Anticommuting sets for a compass model on an infinite decorated chain of four sites per cell

Each site has a spin ½ with Pauli matrices X, Y, Z, and a string is a product of these. H is the sum of h over all shifts of the site numbers by multiples of 4. Enclose the ground-state energy per cell, e₀, for
  (a) h = −X₁X₂ − Z₁Z₄ − X₃X₄ − Z₃Z₅ − Y₄Y₅ − X₄X₇
  (b) h = 2Z₁Z₂ + Y₁Y₄ + 3Z₃Z₄ + 3X₃X₅ + X₄X₅ + 3Z₄Z₇
  (c) h = −Y₁Y₂ + X₁X₄ + 3X₃X₄ + Z₃Z₅ + Z₄Z₅ + Y₄Y₇

Bounds are rounded outwards (lower ones down, upper ones up). Percentages come from the rounded numbers as printed.

(a) Giving each term its own lowest eigenvalue, e₀ ≥ −6. After averaging the state over shifts, a string and its shifts have the same mean. These terms anticommute:
  X₁X₂ with Z₁Z₄
  Z₁Z₄ with X₃X₄, Y₄Y₅, X₄X₇
  X₃X₄ with Z₃Z₅, Y₄Y₅
  Z₃Z₅ with Y₄Y₅, X₅X₆
  Y₄Y₅ with X₄X₇, X₅X₆, Z₅Z₈
  X₄X₇ with Z₇Z₉
A sum Σ aP of mutually anticommuting strings squares to Σ a², so it is at least −√(Σ a²). Splitting the terms into such groups,
  −X₃X₄ − Z₁Z₄ − Y₄Y₅ ≥ −√(1 + 1 + 1) = −√3
  −X₄X₇ − Z₇Z₉ ≥ −√(1 + 1) = −√2
  −X₁X₂ ≥ −1
and e₀ ≥ −1 − √2 − √3 ≥ −4.1463.

Putting a = ⟨P⟩ gives Σ⟨P⟩² ≤ 1 on any such set. These inequalities can be added with weights, even where the sets overlap. The weighted sets
  1 × {X₃X₄, Z₃Z₅, Y₄Y₅}
  1 × {Z₁Z₄, X₃X₄, Y₄Y₅}
  2 × {Z₃Z₅, Y₄Y₅, X₅X₆}
  2 × {Z₁Z₄, Y₄Y₅, X₄X₇}
add up to 2⟨X₁X₂⟩² + 3⟨Z₁Z₄⟩² + 2⟨X₃X₄⟩² + 3⟨Z₃Z₅⟩² + 6⟨Y₄Y₅⟩² + 2⟨X₄X₇⟩² ≤ 6. By Cauchy–Schwarz, with each squared coupling divided by its coefficient in that sum,
  ⟨h⟩² ≤ 6·(1/2 + 1/3 + 1/2 + 1/3 + 1/6 + 1/2) = 14,
so e₀ ≥ −√14 ≥ −3.7417.

For an upper bound, start from the uniform mixture with X₁X₂ = X₃X₄ = X₄X₇ = 1, repeated every four sites. With c = cos θ and s = sin θ, U = exp(iθG/2) has U†PU = cP + i·sPG if P anticommutes with G. Apply U, with all its repeats, in turn for
  G = Y₄Z₅X₆, c₁ = 24/25, s₁ = −7/25
  G = Z₃Y₅X₆, c₂ = 24/25, s₂ = 7/25
  G = Z₁Y₄X₇, c₃ = 24/25, s₃ = 7/25
Only products of the fixed strings have nonzero means in the starting state, so ⟨X₁X₂⟩ = ⟨X₃X₄⟩ = ⟨X₄X₇⟩ = c₁c₂c₃ = 13824/15625, ⟨Z₁Z₄⟩ = c₁c₂s₃ = 4032/15625, ⟨Z₃Z₅⟩ = c₁s₂c₃ = 4032/15625, ⟨Y₄Y₅⟩ = −s₁c₃ = 168/625. This gives ⟨h⟩ = −13824/15625 − 4032/15625 − 13824/15625 − 4032/15625 − 168/625 − 13824/15625 ≤ −3.4391.

Hence −3.7417 ≤ e₀ ≤ −3.4391, a gap of 8.8% of the trial energy's depth below the spectrum's mean (at 0). A ring of 12 sites gives −3.485 (uncertified).

(b) Term by term, e₀ ≥ −13. These terms anticommute:
  Z₁Z₂ with Y₁Y₄
  Y₁Y₄ with Z₃Z₄, X₄X₅, Z₄Z₇
  Z₃Z₄ with X₃X₅, X₄X₅
  X₃X₅ with Z₅Z₆, Y₅Y₈
  X₄X₅ with Z₄Z₇, Z₅Z₆, Y₅Y₈
  Z₄Z₇ with X₇X₉
Grouping the terms,
  3Z₃Z₄ + Y₁Y₄ + X₄X₅ ≥ −√(9 + 1 + 1) = −√11
  3Z₄Z₇ + 3X₇X₉ ≥ −√(9 + 9) = −3√2
  2Z₁Z₂ ≥ −2
and e₀ ≥ −2 − 3√2 − √11 ≥ −9.5593.

The weighted sets
  3 × {Z₃Z₄, X₃X₅}
  2 × {Y₁Y₄, X₄X₅, Z₄Z₇}
  2 × {X₃X₅, Z₅Z₆, Y₅Y₈}
  1 × {Z₄Z₇, X₇X₉}
add up to 2⟨Z₁Z₂⟩² + 4⟨Y₁Y₄⟩² + 3⟨Z₃Z₄⟩² + 6⟨X₃X₅⟩² + 2⟨X₄X₅⟩² + 3⟨Z₄Z₇⟩² ≤ 8. By Cauchy–Schwarz,
  ⟨h⟩² ≤ 8·(4/2 + 1/4 + 9/3 + 9/6 + 1/2 + 9/3) = 82,
so e₀ ≥ −√82 ≥ −9.0554.

For an upper bound, take these blocks side by side (unnormalized, with Z = 1 on ↑), repeated every four sites:
  |↑⟩ on site 2, with ⟨Z₂⟩ = 1
  5|↓↑↓⟩ − |↓↓↑⟩ on sites 4, 7 and 9, with ⟨X₄⟩ = ⟨Y₄⟩ = ⟨X₉⟩ = ⟨Y₉⟩ = 0, ⟨Z₄⟩ = −1, ⟨Z₇⟩ = 12/13, ⟨Z₉⟩ = ⟨Z₄Z₇⟩ = −12/13, ⟨X₇X₉⟩ = −5/13
A term's mean is the product of its parts' means in the blocks. This gives ⟨h⟩ = 2·(−12/13) + 3·(12/13)·(−1) + 3·(−5/13) + 3·(−12/13) = −111/13 ≤ −8.5384.

Hence −9.0554 ≤ e₀ ≤ −8.5384, a gap of 6.1% of the trial energy's depth below the spectrum's mean (at 0). A ring of 12 sites gives −8.680.

(c) Term by term, e₀ ≥ −8. These terms anticommute:
  Y₁Y₂ with X₁X₄
  X₁X₄ with Z₄Z₅, Y₄Y₇
  X₃X₄ with Z₃Z₅, Z₄Z₅, Y₄Y₇
  Z₃Z₅ with Y₅Y₆, X₅X₈
  Z₄Z₅ with Y₄Y₇, Y₅Y₆, X₅X₈
  Y₄Y₇ with X₇X₈, Z₇Z₉
Grouping the terms,
  3X₃X₄ + Z₄Z₅ + Y₄Y₇ ≥ −√(9 + 1 + 1) = −√11
  Z₃Z₅ − Y₅Y₆ + X₅X₈ ≥ −√(1 + 1 + 1) = −√3
and e₀ ≥ −√3 − √11 ≥ −5.0487.

The weighted sets
  5 × {X₃X₄, Z₄Z₅, Y₄Y₇}
  3 × {Z₃Z₅, Y₅Y₆, X₅X₈}
  2 × {Y₄Y₇, X₇X₈, Z₇Z₉}
add up to 3⟨Y₁Y₂⟩² + 3⟨X₁X₄⟩² + 7⟨X₃X₄⟩² + 5⟨Z₃Z₅⟩² + 5⟨Z₄Z₅⟩² + 7⟨Y₄Y₇⟩² ≤ 10. By Cauchy–Schwarz,
  ⟨h⟩² ≤ 10·(1/3 + 1/3 + 9/7 + 1/5 + 1/5 + 1/7) = 524/21,
so e₀ ≥ −4.9953.

For an upper bound, take these blocks side by side, repeated every four sites:
  |↑⟩ + i|↓⟩ on site 2, with ⟨Y₂⟩ = 1
  5|↑↑↑⟩ + (5 + 5i)|↑↑↓⟩ − 4|↑↓↑⟩ + (−3 − 3i)|↑↓↓⟩ + 4|↓↑↑⟩ + (3 + 3i)|↓↑↓⟩ − 7|↓↓↑⟩ + (−3 − 3i)|↓↓↓⟩ on sites 3, 4 and 5, with ⟨Y₃⟩ = ⟨Y₄⟩ = 0, ⟨X₄⟩ = −32/35, ⟨X₅⟩ = ⟨Y₅⟩ = 2/3, ⟨X₃X₄⟩ = −33/35, ⟨Z₃Z₅⟩ = ⟨Z₄Z₅⟩ = −4/15
This gives ⟨h⟩ = −2/3 + (2/3)·(−32/35) + 3·(−33/35) − 4/15 − 4/15 = −487/105 ≤ −4.6380.

Hence −4.9953 ≤ e₀ ≤ −4.6380, a gap of 7.7% of the trial energy's depth below the spectrum's mean (at 0). A ring of 12 sites gives −4.853.